The head of the 2 ← 0 band of ¹¹³In¹²C

For the ⁴Σ⁻ state of ¹¹³In¹²C, with electron spin ignored, let ρ = r/(2.201 Å) > 0 be the scaled bond length and z = 1 − 1/ρ. At rotational quantum number J, in cm⁻¹,

H_J = 0.3208(−d²/dρ² + J(J + 1)/ρ²) + V, V = 187800z² − 188000z³ − 126000z⁴ − 370000z⁵ + 3500000z⁶.

The constant B = 0.3208 belongs to the reduced mass 10.847 u. V was fitted to CCSD(T)/def2-TZVPP energies from 1.94 to 2.71 Å (rms error 2 cm⁻¹ about its unrounded minimum) and made to keep a single well outside that range; the rounded numbers define H_J.

Its eigenvalues are E(v, J), v = 0, 1, …. The R branch has lines R(J) = E(2, J + 1) − E(0, J). Find a J at which they stop rising and turn back, and prove it. All claims are about this model, not about experiment.

Bounds, including derived ones, are rounded outwards (lower ones down, upper ones up). Widths come from the rounded bounds, not all of which are printed.

An uncertified grid solution has rotational constants B₀ = 0.319535 and B₂ = 0.314441. With m = J + 1 the lines are then near 964.86 + 0.633976m − 0.005094m², highest at J ≈ 61.2. The centrifugal term −4Dm³, with D = 0.3208²/187800 = 5.48×10⁻⁷, moves this to 58.9, and the grid's own lines peak at J = 59. A proof needs opposite signs for

R(59) − R(58) = E(2, 60) − E(2, 59) − E(0, 59) + E(0, 58),
R(60) − R(59) = E(2, 61) − E(2, 60) − E(0, 60) + E(0, 59).

Upper bounds alone decide neither. Sharp lower bounds up to v = 2 need a rough one on v = 3. Sturm's theorem gives V ≥ 138000z² on z < 1. This Kratzer potential has the exact levels 138000·(1 − g/n²), with g = 138000/0.3208 = 430174.564 and n = v + ½ + √(g + (J + ½)²). Hence E(3, 58) ≥ 2533.1 (n = 661.980686), E(3, 59) ≥ 2569.7 (n = 662.070280), E(3, 60) ≥ 2607 (n = 662.161380) and E(3, 61) ≥ 2644.8 (n = 662.253986).

At J = 60, the 3 functions ρ^(753 + k) exp(−743ρ), k = 0, 1, 2, have Ritz values θ = 1406.954, 1883.026, 2353.537, rounded up. The residuals (H − θᵢ)φᵢ of the Ritz vectors have the Gram matrix

G ≈ [64.366, −24.438, 9.3924; −24.438, 259.50, −91.103; 9.3924, −91.103, 628.29].

The distances to 2607 are d = 1200.0, 723.97, 253.46. Lehmann's lower bounds are the eigenvalues of the matrix form of Temple's formula,

θᵢδᵢⱼ − Gᵢⱼ/√(dᵢdⱼ) ≈ [1406.900, 0.026, −0.017; 0.026, 1882.667, 0.213; −0.017, 0.213, 2351.058],

namely E(0, 60) ≥ 1406.899, E(1, 60) ≥ 1882.666 and E(2, 60) ≥ 2351.057.

The table's first two rows take their upper bounds from ρ^753 to ρ^755, times exp(−743ρ), and each later row adds one power at either end. Widths of enclosures are relative to 2B = 0.6416, the spacing of lines near the band's origin. Bounds that are not printed are kept to 7 decimals. Lehmann's times leave out optimizing the Kratzer potential and the exponents.

lower bounds | width of E(0, 60) | width of E(2, 60) | R(59) − R(58) | R(60) − R(59) | time
Kratzer | 5480% | 24400% | [−192, 192] | [−192, 192] | 200 ms
Lehmann, 3 functions | 8.6% | 387% | [−2.6, 2.6] | [−2.6, 2.6] | 20 ms
Lehmann, 5 functions | 0.0058% | 373% | [−2.4, 2.5] | [−2.4, 2.4] | 30 ms
Lehmann, 7 functions | 0.00016% | 0.49% | [−0.0008, 0.0056] | [−0.0119, −0.0055] | 30 ms
Lehmann, 9 functions | 1.6×10⁻⁵% | 0.015% | [0.00229, 0.00248] | [−0.00882, −0.00860] | 40 ms
Lehmann, 11 functions | 1.6×10⁻⁵% | 0.00036% | [0.0023921, 0.0023968] | [−0.0087020, −0.0086972] | 50 ms

Both signs are first decided with 9 functions. The last row gives

J | E(0, J) | E(2, J + 1) | R(J)
58 | [1331.7852354, 1331.7852355] | [2315.8413838, 2315.8413860] | [984.0561483, 984.0561506]
59 | [1369.0395886, 1369.0395887] | [2353.0981314, 2353.0981337] | [984.0585427, 984.0585451]
60 | [1406.9096906, 1406.9096907] | [2390.9595338, 2390.9595361] | [984.0498431, 984.0498455]

So the R branch of ¹¹³In¹²C turns back at J = 59, about 19.2 cm⁻¹ above the band's origin. The rigid estimate 61.2 is 2 lines too late, and the corrected one, 58.9, names the right line.

Gaps and ratios use the printed bounds unless stated. Intermediate decimals and uncertified values are each rounded from full precision.